Casimir bounds for Mn₅ as a bow tie

All 5 sites are Mn²⁺ (s = 5/2). H = Σ J Sᵢ·Sⱼ over 6 bonds (model values, cm⁻¹):
J = 4 on 1–2, 1–3, 1–4, 1–5, 2–3, 4–5
Bound E₀, the lowest of its 7776 energies, by splitting H into solvable pieces.

Bounds are rounded outwards (lower ones down, upper ones up). Gaps, the slack and its shares come from the printed numbers.

If H is a sum of pieces, E₀ is at least the sum of their lowest eigenvalues. S(A) sums the spins on the sites A, so S(A)² = Σ s(s+1) + 2Σ Sᵢ·Sⱼ. Two such spins of sizes a and b, coupled to c (written a ⊗ b → c), have S(A)·S(B) = [c(c+1) − a(a+1) − b(b+1)]/2. Images are under the 8 symmetries generated by (4 5), (2 3) and (2 4)(3 5).

Minimizing each bond, E₀ ≥ −6×4×(5/2)×(5/2 + 1) = −210. That would need S₁·S(2,3,4,5) = −4×8.75 = −35, below its minimum −27.5.

A star is a site with some of its neighbours. A linear program shares the couplings among stars:
  2 S₁·S(2,3,4,5) ≥ −2×(5/2)×(10 + 1) = −55
  2 S₂·S(1,3) ≥ −2×(5/2)×(5 + 1) = −30; likewise S₃·S(1,2), S₄·S(1,5) and S₅·S(1,4)
Pairs in several pieces get their full J: 2×2 = 4 on 1–2, 2–3 (and pairs equivalent by symmetry). So E₀ ≥ −55 − 4×30 = −175. No weights do better: ⟨Sᵢ·Sⱼ⟩ = −6.875 on 1–2, 1–3, 1–4, 1–5; −8.125 on 2–3, 4–5 obeys all such inequalities at this energy. But it makes S(1,2,3)² = 26.25 + 2×(−2×6.875 − 8.125) = −17.5, below its minimum 0.75.

Adding triangles:
  2 S(1,2,3)² ≥ 2×(1/2)×(3/2) = 1.5; likewise S(1,4,5)²
Subtract the squares' s(s+1) terms, 12×8.75 = 105. So E₀ ≥ 2×1.5 − 105 = −102.

S(A)², S(B)² and S(A)·S(B) commute, so mixed pieces are solvable too, bonded or not:
  4 S₁·S(2,3,4,5) + 1.09 S(2,3,4,5)² is least at 5/2 ⊗ 4 → 3/2: 4×(−12.5) + 1.09×20 = −28.2
  −2.18 S(2,3)·S(4,5) + 0.91 S(2,3)² + 0.91 S(4,5)² is least at 0 ⊗ 0 → 0: −2.18×0 + 0.91×0 + 0.91×0 = 0
Pairs in several pieces get their full J: 2.18 + 1.82 = 4 on 2–3; 2.18 − 2.18 = 0 on 2–4. Subtract the squares' s(s+1) terms, 8×8.75 = 70. So E₀ ≥ −28.2 − 70 = −98.2.

Any state's mean energy bounds E₀ from above. A collinear state with 2, 4 down frustrates 1–3, 1–5 and gives −4×25 + 2×25 = −50. In a coupled state Sᵢ acts as gᵢS(A) (projection theorem), with g = 1 at first. Joining A to B adds the energy K times the product S(A)·S(B), where K = Σ J gᵢgⱼ over the bonds between them:
  S₂ with S₃, 5/2 ⊗ 5/2 → 2: product (6 − 8.75 − 8.75)/2 = −5.75, K = 4, energy −23; g scales by 1/2 and 1/2.
  S₄ with S₅, 5/2 ⊗ 5/2 → 2: product (6 − 8.75 − 8.75)/2 = −5.75, K = 4, energy −23; g scales by 1/2 and 1/2.
  S(2,3) with S(4,5), 2 ⊗ 2 → 4: product (20 − 6 − 6)/2 = 4, K = 0, energy 0; g scales by 1/2 and 1/2.
  S₁ with S(2,3,4,5), 5/2 ⊗ 4 → 3/2: product (3.75 − 8.75 − 20)/2 = −12.5, K = 4×4×(1/4) = 4, energy −50.
So E₀ ≤ −2×23 − 50 = −96, with S = 3/2.

method | certified E₀ | relative gap to −96.000
6 bonds | ≥ −210.000 | 119%
+ 15 stars | ≥ −175.000 | 82%
+ 2 triangles | ≥ −102.000 | 6.3%
2 pieces as above | ≥ −98.200 | 2.3%
best mixed pieces found (<0.1 s) | ≥ −98.182 | 2.3%
SDP, ⟨O†O⟩ ≥ 0 for O linear in the spins (3 moments, <0.1 s) | ≥ −105.001 | 9.4%
SDP, O quadratic (16 moments, <0.1 s) | ≥ −96.420 | 0.44%
collinear | ≤ −50.000 | 48%
coupled | ≤ −96.000 | 0
diagonalization (blocks ≤ 120, <0.1 s) | −96.0001 to −95.9999 | <0.001%

Uncertified ⟨Sᵢ·Sⱼ⟩, averaged over images, in the ground state (coupled state in brackets): −3.12 (−3.13) on 1–2, −5.75 (−5.75) on 2–3. The last split's slack, −96 + 98.2 = 2.2, divides among its pieces by how far their means in that state (from unrounded correlations) exceed their minima:
piece | mean | minimum | share with images
−2.18 S(2,3)·S(4,5) + 0.91 S(2,3)² + 0.91 S(4,5)² | 2.2 | 0 | 100%
4 S₁·S(2,3,4,5) + 1.09 S(2,3,4,5)² | −28.2 | −28.2 | 0%

Diagonalization finds S = 3/2 for the ground state. It puts other total spins, led by 1/2 and 5/2, above −94.001, so at least 1.999 cm⁻¹ higher.